Proving which of two geometries is lower

Example 1: the nitronium ion with its N–O3 bond stretched to 1.25 Å, in cc-pVDZ

A. The nitronium ion (NO₂⁺, SMILES O=[N+]=O, with its heavy atoms numbered from the left). Its nuclei are fixed at these points, in Å:
O1 0 0 1.091
N 0 0 0
O3 0 0 −1.091
We keep 16 electrons in 39 localized RHF/cc-pVDZ orbitals, and freeze 6 core electrons. They are 8 filled, 4 empty valence and 27 outer. Its Hartree–Fock energy is −203.70562 hartree.

B. The nitronium ion (NO₂⁺, SMILES O=[N+]=O, with its heavy atoms numbered from the left), with its N–O3 bond stretched from 1.09 to 1.25 Å. The nuclei that differ from A's are at O3 0 0 −1.25. We keep 16 electrons in 39 localized RHF/cc-pVDZ orbitals, and freeze 6 core electrons. They are 8 filled, 4 empty valence and 27 outer. Its Hartree–Fock energy is −203.65931 hartree.

Each has a Hamiltonian H in its orbitals, defined by its integrals rounded to doubles. Let E(A) and E(B) be their lowest singlet energies, in this finite basis and not the continuum. They are in millihartree, each measured from its own Hartree–Fock energy as rounded above. Hartree–Fock means the solution that our iterations reach, which need not be the lowest. Bounds are proved, rounding errors included, and other numbers are only computed. The bounds on each energy are rounded outwards, and their sums and differences come from the printed numbers. A solve can stop short of its optimum, usually by under 0.1 millihartree, so two solves of the same program can differ slightly. We want the change in total energy from A to B, with the nuclei fixed. Hartree–Fock puts it at 46.31, so it is D = 46.31 + E(B) − E(A).

To gauge the correlation, we look at some of the strongest pair excitations, which move both electrons of a filled orbital i to an empty one a. Each couples to Hartree–Fock by K = (ia|ia) and lies Δ above it, so mixing in that one alone changes the energy by Δ/2 − √(Δ²/4 + K²).
A. Pair excitations: πy(N–O3) → πy*(O1–N–O3) has K = 141 and Δ = 1211, which give −16.2; σ(N–O3) → σ*(N–O3) has K = 195 and Δ = 3729, which give −10.2.
B. Pair excitations: πx(O1–N) → πx*(O1–N–O3) has K = 154 and Δ = 1105, which give −21.1; σ(N–O3) → σ*(N–O3) has K = 192 and Δ = 2631, which give −13.9.

A lower bound L comes from a semidefinite program that writes H − L as a sum of squares, plus terms that vanish at this electron number and spin. The P, Q and G conditions supply the squares O†O in which O is a sum of terms a_p a_q (P), of terms a†_p a†_q (Q), or of terms a†_p a_q and a constant (G). The T2′ condition supplies (C + u)†(C + u) + (C + v)(C + v)†, whose three-body parts cancel. Here C is a sum of cubic terms a†_p a_q a_r, and u and v are sums of single annihilators. We use the doublet part of T2′, in which C has spin ½ and is a sum of terms E_pq a_r, where E_pq = a†_p↑ a_q↑ + a†_p↓ a_q↓. The dual program minimizes the energy over one- and two-electron density matrices that give the vanishing terms a zero mean and no allowed square a negative one. No real state need have these relaxed density matrices. A square's mean is a quadratic form in its coefficients, so each condition says that this form's matrix has no negative eigenvalue. To write it, we normal-order the terms with respect to Hartree–Fock, and count distinct products of spin-orbital operators as orthonormal.

Upper bounds come from selected-CI trial states. For each energy we try two or more choices of orbitals and starting point, suggested by a rough solve with T2′ in full, and keep the most promising.

Errors don't cancel when we bound each energy separately: a lower bound on D needs lower bounds on the energies that it adds and upper bounds on those that it subtracts. We first compute a series of bounds on each energy, from cheap to costly. To see which of them matter for D, we then start from the cheapest and bring in the others one at a time. Each step goes where the slack is, as judged from the bounds already in use. We estimate each energy as its trial state's plus the second-order perturbation correction, and a bound's slack as its distance from that estimate. If a lower bound passes the estimate, we measure the slack from that bound instead. Where a second-order correction has too many terms to sum, we estimate it from a random sample of them. Until the sign of D is proved, we aim to prove the sign of its present estimate. A lower bound is raised by allowing T2′ on more index triples pqr, with any u and v. Occupied means filled in Hartree–Fock, and outer orbitals are the empty ones beyond the valence shells. We give the lowest eigenvalue of that T2′ matrix at the previous lower bound's relaxed density matrices, in thousandths. A negative eigenvalue is a violation, and any above −0.05 is shown as 0.

We start with the smallest trial states, and the lower bounds from P, Q and G alone:
energy | determinants | in | upper bound | correction | estimate | lower bound
E(A) | 2,000 | localized orbitals | −434.10 | −110.90 | −545.00 | −720.88
E(B) | 2,000 | localized orbitals | −455.90 | −121.21 | −577.11 | −764.20
So D ≥ 46.31 − 764.20 + 434.10 = −283.79 and D ≤ 46.31 − 455.90 + 720.88 = 311.29, and we estimate D ≈ 14.20.

Step 1, aiming to prove D > 0. The slack that we can reduce is 110.90 above E(A) and 187.09 below E(B).
We take the next lower bound on E(B), which allows T2′ on the 2496 triples with q and r occupied, where the lowest eigenvalue is −22.8. Then E(B) ≥ −716.33, which gains 47.87.
So D ≥ 46.31 − 716.33 + 434.10 = −235.92.

Step 2, aiming to prove D > 0. The slack that we can reduce is 110.90 above E(A) and 139.22 below E(B).
We take the next lower bound on E(B), which allows T2′ on the 21840 triples with q or r occupied, where the lowest eigenvalue is −17.7. Then E(B) ≥ −628.27, which gains 88.06.
So D ≥ 46.31 − 628.27 + 434.10 = −147.86.

Step 3, aiming to prove D > 0. The slack that we can reduce is 110.90 above E(A) and 51.16 below E(B).
We take the next trial state for E(A), of about 40,000 determinants. Then E(A) ≤ −517.92, which gains 83.82, and the correction of −38.70 makes the estimate −556.62.
So D ≥ 46.31 − 628.27 + 517.92 = −64.04.

Step 4, aiming to prove D > 0. The slack that we can reduce is 38.70 above E(A) and 51.16 below E(B).
We take the next lower bound on E(B), which allows T2′ on all 59319 triples, where the lowest eigenvalue is −7.7. Then E(B) ≥ −601.11, which gains 27.16.
So D ≥ 46.31 − 601.11 + 517.92 = −36.88.

Step 5, aiming to prove D > 0. The slack that we can reduce is 38.70 above E(A).
We take the next trial state for E(A), of about 200,000 determinants. Then E(A) ≤ −534.96, which gains 17.04, and the correction of −22.97 makes the estimate −557.93.
So D ≥ 46.31 − 601.11 + 534.96 = −19.84.

Step 6, aiming to prove D > 0. The slack that we can reduce is 22.97 above E(A).
We take the next trial state for E(A), of about 2 million determinants. Then E(A) ≤ −551.38, which gains 16.42, and the correction of −9.09 makes the estimate −560.47.
So D ≥ 46.31 − 601.11 + 551.38 = −3.42.

We have no more bounds that could help to prove D > 0. We narrow the interval from its other side.

Step 7. The slack that we can reduce is 160.41 below E(A) and 121.21 above E(B).
We take the next lower bound on E(A), which allows T2′ on the 2496 triples with q and r occupied, where the lowest eigenvalue is −20.0. Then E(A) ≥ −668.57, which gains 52.31.
So D ≤ 46.31 − 455.90 + 668.57 = 258.98.

Step 8. The slack that we can reduce is 108.10 below E(A) and 121.21 above E(B).
We take the next trial state for E(B), of about 20,000 determinants. Then E(B) ≤ −532.41, which gains 76.51, and the correction of −53.88 makes the estimate −586.29.
So D ≤ 46.31 − 532.41 + 668.57 = 182.47.

Step 9. The slack that we can reduce is 108.10 below E(A) and 53.88 above E(B).
We take the next lower bound on E(A), which allows T2′ on the 21840 triples with q or r occupied, where the lowest eigenvalue is −15.3. Then E(A) ≥ −589.59, which gains 78.98.
So D ≤ 46.31 − 532.41 + 589.59 = 103.49.

Step 10. The slack that we can reduce is 29.12 below E(A) and 53.88 above E(B).
We take the next trial state for E(B), of about 400,000 determinants. Then E(B) ≤ −570.95, which gains 38.54, and the correction of −18.67 makes the estimate −589.62.
So D ≤ 46.31 − 570.95 + 589.59 = 64.95.

Step 11. The slack that we can reduce is 29.12 below E(A) and 18.67 above E(B).
We take the next lower bound on E(A), which allows T2′ on all 59319 triples, where the lowest eigenvalue is −6.3. Then E(A) ≥ −566.54, which gains 23.05.
So D ≤ 46.31 − 570.95 + 566.54 = 41.90.

Step 12. The slack that we can reduce is 18.67 above E(B).
We take the next trial state for E(B), of about 2 million determinants. Then E(B) ≤ −582.99, which gains 12.04, and the correction of −9.89 makes the estimate −592.88.
So D ≤ 46.31 − 582.99 + 566.54 = 29.86.

In the end −3.42 ≤ D ≤ 29.86, which is about −2.1 to 18.7 kcal/mol, and its sign stays unproved. The estimated slack that remains is 14.30 in the lower bounds and 18.98 in the upper bounds.

Example 2: the thiocyanate ion with its N–C–S angle at 165°, in 6-31G

The definitions and methods carry over from above, with every symbol now referring to this example.

A. The thiocyanate ion (CNS⁻, SMILES N#C[S-]), with its N–C–S angle set to 180°. Its nuclei are fixed at these points, in Å:
N 0.655 1.651 0
C 0.226 0.57 0
S −0.371 −0.936 0
We keep 16 electrons in 24 localized RHF/6-31G orbitals, and freeze 14 core electrons. They are 8 filled, 4 empty valence and 12 outer. Its Hartree–Fock energy is −489.79459 hartree.

B. The thiocyanate ion (CNS⁻, SMILES N#C[S-]), with its N–C–S angle set to 165°. The nuclei that differ from A's are at S 0.037 −1.039 0. We keep 16 electrons in 24 localized RHF/6-31G orbitals, and freeze 14 core electrons. They are 8 filled, 4 empty valence and 12 outer. Its Hartree–Fock energy is −489.78960 hartree.

Let E(A) and E(B) be their lowest singlet energies, in this finite basis and not the continuum. They are in millihartree, each measured from its own Hartree–Fock energy as rounded above. We want the change in total energy from A to B, with the nuclei fixed. Hartree–Fock puts it at 4.99, so it is D = 4.99 + E(B) − E(A).

A. Pair excitations: π(N–C) → π*(N–C) has K = 148 and Δ = 889, which give −24.0; σ(C–S) → σ*(C–S) has K = 126 and Δ = 1884, which give −8.4.
B. Pair excitations: π(N–C) → π*(N–C) has K = 150 and Δ = 886, which give −24.7; πz(N–C) → πz*(N–C) has K = 148 and Δ = 889, which give −24.0.

We start with the smallest trial states, and the lower bounds from P, Q and G alone:
energy | determinants | in | upper bound | correction | estimate | lower bound
E(A) | 2,000 | natural orbitals | −232.94 | −36.20 | −269.14 | −345.66
E(B) | 3,000 | localized orbitals | −239.99 | −28.62 | −268.61 | −347.50
So D ≥ 4.99 − 347.50 + 232.94 = −109.57 and D ≤ 4.99 − 239.99 + 345.66 = 110.66, and we estimate D ≈ 5.52.

Step 1, aiming to prove D > 0. The slack that we can reduce is 36.20 above E(A) and 78.89 below E(B).
We take the next lower bound on E(B), which allows T2′ on the 3584 triples with at least two indices occupied, where the lowest eigenvalue is −29.1. Then E(B) ≥ −307.39, which gains 40.11.
So D ≥ 4.99 − 307.39 + 232.94 = −69.46.

Step 2, aiming to prove D > 0. The slack that we can reduce is 36.20 above E(A) and 38.78 below E(B).
We take the next lower bound on E(B), which allows T2′ on the 6912 triples with at most one outer index, where the lowest eigenvalue is −10.3. Then E(B) ≥ −284.57, which gains 22.82.
So D ≥ 4.99 − 284.57 + 232.94 = −46.64.

Step 3, aiming to prove D > 0. The slack that we can reduce is 36.20 above E(A) and 15.96 below E(B).
We take the next trial state for E(A), of about 20,000 determinants. Then E(A) ≤ −254.64, which gains 21.70, and the correction of −13.01 makes the estimate −267.65.
So D ≥ 4.99 − 284.57 + 254.64 = −24.94.

Step 4, aiming to prove D > 0. The slack that we can reduce is 13.01 above E(A) and 15.96 below E(B).
We take the next lower bound on E(B), which allows T2′ on all 13824 triples, where the lowest eigenvalue is −4.4. Then E(B) ≥ −271.45, which gains 13.12.
So D ≥ 4.99 − 271.45 + 254.64 = −11.82.

Step 5, aiming to prove D > 0. The slack that we can reduce is 13.01 above E(A).
We take the next trial state for E(A), of about 400,000 determinants. Then E(A) ≤ −264.42, which gains 9.78, and the correction of −2.96 makes the estimate −267.38.
So D ≥ 4.99 − 271.45 + 264.42 = −2.04.

Step 6, aiming to prove D > 0. The slack that we can reduce is 2.96 above E(A).
We take the next trial state for E(A), of about 2.7 million determinants. Then E(A) ≤ −266.64, which gains 2.22, and the correction of −0.86 makes the estimate −267.50.
So D ≥ 4.99 − 271.45 + 266.64 = 0.18.

That proves that A lies below B. We go on to narrow the interval.

Step 7. The slack that we can reduce is 78.16 below E(A) and 28.62 above E(B).
We take the next lower bound on E(A), which allows T2′ on the 3584 triples with at least two indices occupied, where the lowest eigenvalue is −28.7. Then E(A) ≥ −305.67, which gains 39.99.
So D ≤ 4.99 − 239.99 + 305.67 = 70.67.

Step 8. The slack that we can reduce is 38.17 below E(A) and 28.62 above E(B).
We take the next lower bound on E(A), which allows T2′ on the 6912 triples with at most one outer index, where the lowest eigenvalue is −10.1. Then E(A) ≥ −283.13, which gains 22.54.
So D ≤ 4.99 − 239.99 + 283.13 = 48.13.

Step 9. The slack that we can reduce is 15.63 below E(A) and 28.62 above E(B).
We take the next trial state for E(B), of about 30,000 determinants. Then E(B) ≤ −257.21, which gains 17.22, and the correction of −10.92 makes the estimate −268.13.
So D ≤ 4.99 − 257.21 + 283.13 = 30.91.

Step 10. The slack that we can reduce is 15.63 below E(A) and 10.92 above E(B).
We take the next lower bound on E(A), which allows T2′ on all 13824 triples, where the lowest eigenvalue is −4.3. Then E(A) ≥ −270.12, which gains 13.01.
So D ≤ 4.99 − 257.21 + 270.12 = 17.90.

Step 11. The slack that we can reduce is 10.92 above E(B).
We take the next trial state for E(B), of about 150,000 determinants. Then E(B) ≤ −263.08, which gains 5.87, and the correction of −5.20 makes the estimate −268.28.
So D ≤ 4.99 − 263.08 + 270.12 = 12.03.

Step 12. The slack that we can reduce is 5.20 above E(B).
We take the next trial state for E(B), of about 750,000 determinants. Then E(B) ≤ −266.44, which gains 3.36, and the correction of −2.08 makes the estimate −268.52.
So D ≤ 4.99 − 266.44 + 270.12 = 8.67.

Step 13. The slack that we can reduce is 2.08 above E(B).
We take the next trial state for E(B), of about 2.5 million determinants. Then E(B) ≤ −267.68, which gains 1.24, and the correction of −1.00 makes the estimate −268.68.
So D ≤ 4.99 − 267.68 + 270.12 = 7.43.

In the end 0.18 ≤ D ≤ 7.43, which is about 0.1 to 4.7 kcal/mol. The estimated slack that remains is 5.39 in the lower bounds and 1.86 in the upper bounds.

Example 3: vinyl chloride with its C1–C2 bond stretched to 1.85 Å, in 6-31G

The definitions and methods carry over from above, with every symbol now referring to this example.

A. Vinyl chloride (C₂H₃Cl, SMILES C=CCl, with its heavy atoms numbered from the left). Its nuclei are fixed at these points, in Å:
C1 0.281 −1.62 0
C2 −0.503 −0.561 0
Cl 0.1 1.05 0
H4 −0.14 −2.61 0
H5 1.354 −1.54 0
H6 −1.581 −0.611 0
We keep 18 electrons in 30 localized RHF/6-31G orbitals, and freeze 14 core electrons. They are 9 filled, 6 empty valence and 15 outer. Its Hartree–Fock energy is −536.87888 hartree.

B. Vinyl chloride (C₂H₃Cl, SMILES C=CCl, with its heavy atoms numbered from the left), with its C1–C2 bond stretched from 1.32 to 1.85 Å. The nuclei that differ from A's are at C2 −0.821 −0.133 0; Cl −0.217 1.478 0; H6 −1.899 −0.183 0. We keep 18 electrons in 30 localized RHF/6-31G orbitals, and freeze 14 core electrons. They are 9 filled, 6 empty valence and 15 outer. Its Hartree–Fock energy is −536.71036 hartree.

Let E(A) and E(B) be their lowest singlet energies, in this finite basis and not the continuum. They are in millihartree, each measured from its own Hartree–Fock energy as rounded above. We want the change in total energy from A to B, with the nuclei fixed. Hartree–Fock puts it at 168.52, so it is D = 168.52 + E(B) − E(A).

A. Pair excitations: πz(C1–C2) → πz*(C1–C2) has K = 140 and Δ = 656, which give −28.6; σ(C1–H5) → σ*(C1–H5) has K = 158 and Δ = 1778, which give −13.9.
B. Pair excitations: πz(C1–C2) → πz*(C1–C2) has K = 151 and Δ = 315, which give −60.7; σ(C1–C2) → σ*(C1–C2) has K = 156 and Δ = 1118, which give −21.4.

We start with the smallest trial states, and the lower bounds from P, Q and G alone:
energy | determinants | in | upper bound | correction | estimate | lower bound
E(A) | 1,000 | localized orbitals | −197.15 | −47.00 | −244.15 | −335.02
E(B) | 997 | localized orbitals | −242.50 | −65.64 | −308.14 | −401.27
So D ≥ 168.52 − 401.27 + 197.15 = −35.60 and D ≤ 168.52 − 242.50 + 335.02 = 261.04, and we estimate D ≈ 104.53.

Step 1, aiming to prove D > 0. The slack that we can reduce is 47.00 above E(A) and 93.13 below E(B).
We take the next lower bound on E(B), which allows T2′ on the 2430 triples with q and r occupied, where the lowest eigenvalue is −25.1. Then E(B) ≥ −379.10, which gains 22.17.
So D ≥ 168.52 − 379.10 + 197.15 = −13.43.

Step 2, aiming to prove D > 0. The slack that we can reduce is 47.00 above E(A) and 70.96 below E(B).
We take the next lower bound on E(B), which allows T2′ on the 13770 triples with q or r occupied, where the lowest eigenvalue is −22.1. Then E(B) ≥ −334.55, which gains 44.55.
So D ≥ 168.52 − 334.55 + 197.15 = 31.12.

That proves that A lies below B. We go on to narrow the interval.

Step 3. The slack that we can reduce is 90.87 below E(A), 47.00 above E(A), 26.41 below E(B) and 65.64 above E(B).
We take the next lower bound on E(A), which allows T2′ on the 2430 triples with q and r occupied, where the lowest eigenvalue is −21.1. Then E(A) ≥ −303.39, which gains 31.63.
So D ≤ 168.52 − 242.50 + 303.39 = 229.41.

Step 4. The slack that we can reduce is 59.24 below E(A), 47.00 above E(A), 26.41 below E(B) and 65.64 above E(B).
We take the next trial state for E(B), of about 10,000 determinants. Then E(B) ≤ −291.28, which gains 48.78, and the correction of −21.65 makes the estimate −312.93.
So D ≤ 168.52 − 291.28 + 303.39 = 180.63.

Step 5. The slack that we can reduce is 59.24 below E(A), 47.00 above E(A), 21.62 below E(B) and 21.65 above E(B).
We take the next lower bound on E(A), which allows T2′ on the 13770 triples with q or r occupied, where the lowest eigenvalue is −16.6. Then E(A) ≥ −267.57, which gains 35.82.
So D ≤ 168.52 − 291.28 + 267.57 = 144.81.

Step 6. The slack that we can reduce is 23.42 below E(A), 47.00 above E(A), 21.62 below E(B) and 21.65 above E(B).
We take the next trial state for E(A), of about 20,000 determinants. Then E(A) ≤ −241.42, which gains 44.27, and the correction of −13.46 makes the estimate −254.88.
So D ≥ 168.52 − 334.55 + 241.42 = 75.39.

Step 7. The slack that we can reduce is 12.69 below E(A), 13.46 above E(A), 21.62 below E(B) and 21.65 above E(B).
We take the next trial state for E(B), of about 50,000 determinants. Then E(B) ≤ −302.91, which gains 11.63, and the correction of −11.71 makes the estimate −314.62.
So D ≤ 168.52 − 302.91 + 267.57 = 133.18.

Step 8. The slack that we can reduce is 12.69 below E(A), 13.46 above E(A), 19.93 below E(B) and 11.71 above E(B).
We take the next lower bound on E(B), which allows T2′ on all 27000 triples, where the lowest eigenvalue is −8.7. Then E(B) ≥ −318.74, which gains 15.81.
So D ≥ 168.52 − 318.74 + 241.42 = 91.20.

Step 9. The slack that we can reduce is 12.69 below E(A), 13.46 above E(A) and 11.71 above E(B).
We take the next trial state for E(A), of about 200,000 determinants. Then E(A) ≤ −249.54, which gains 8.12, and the correction of −5.30 makes the estimate −254.84.
So D ≥ 168.52 − 318.74 + 249.54 = 99.32.

Step 10. The slack that we can reduce is 12.73 below E(A), 5.30 above E(A) and 11.71 above E(B).
We take the next lower bound on E(A), which allows T2′ on all 27000 triples, where the lowest eigenvalue is −3.9. Then E(A) ≥ −257.50, which gains 10.07.
So D ≤ 168.52 − 302.91 + 257.50 = 123.11.

Step 11. The slack that we can reduce is 5.30 above E(A) and 11.71 above E(B).
We take the next trial state for E(B), of about 1 million determinants. Then E(B) ≤ −311.97, which gains 9.06, and the correction of −3.13 makes the estimate −315.10.
So D ≤ 168.52 − 311.97 + 257.50 = 114.05.

Step 12. The slack that we can reduce is 5.30 above E(A) and 3.13 above E(B).
We take the next trial state for E(A), of about 2 million determinants. Then E(A) ≤ −253.49, which gains 3.95, and the correction of −1.83 makes the estimate −255.32.
So D ≥ 168.52 − 318.74 + 253.49 = 103.27.

Step 13. The slack that we can reduce is 3.13 above E(B).
We take the next trial state for E(B), of about 2.4 million determinants. Then E(B) ≤ −313.32, which gains 1.35, and the correction of −2.10 makes the estimate −315.42.
So D ≤ 168.52 − 313.32 + 257.50 = 112.70.

In the end 103.27 ≤ D ≤ 112.70, which is about 64.8 to 70.7 kcal/mol. The estimated slack that remains is 5.50 in the lower bounds and 3.93 in the upper bounds.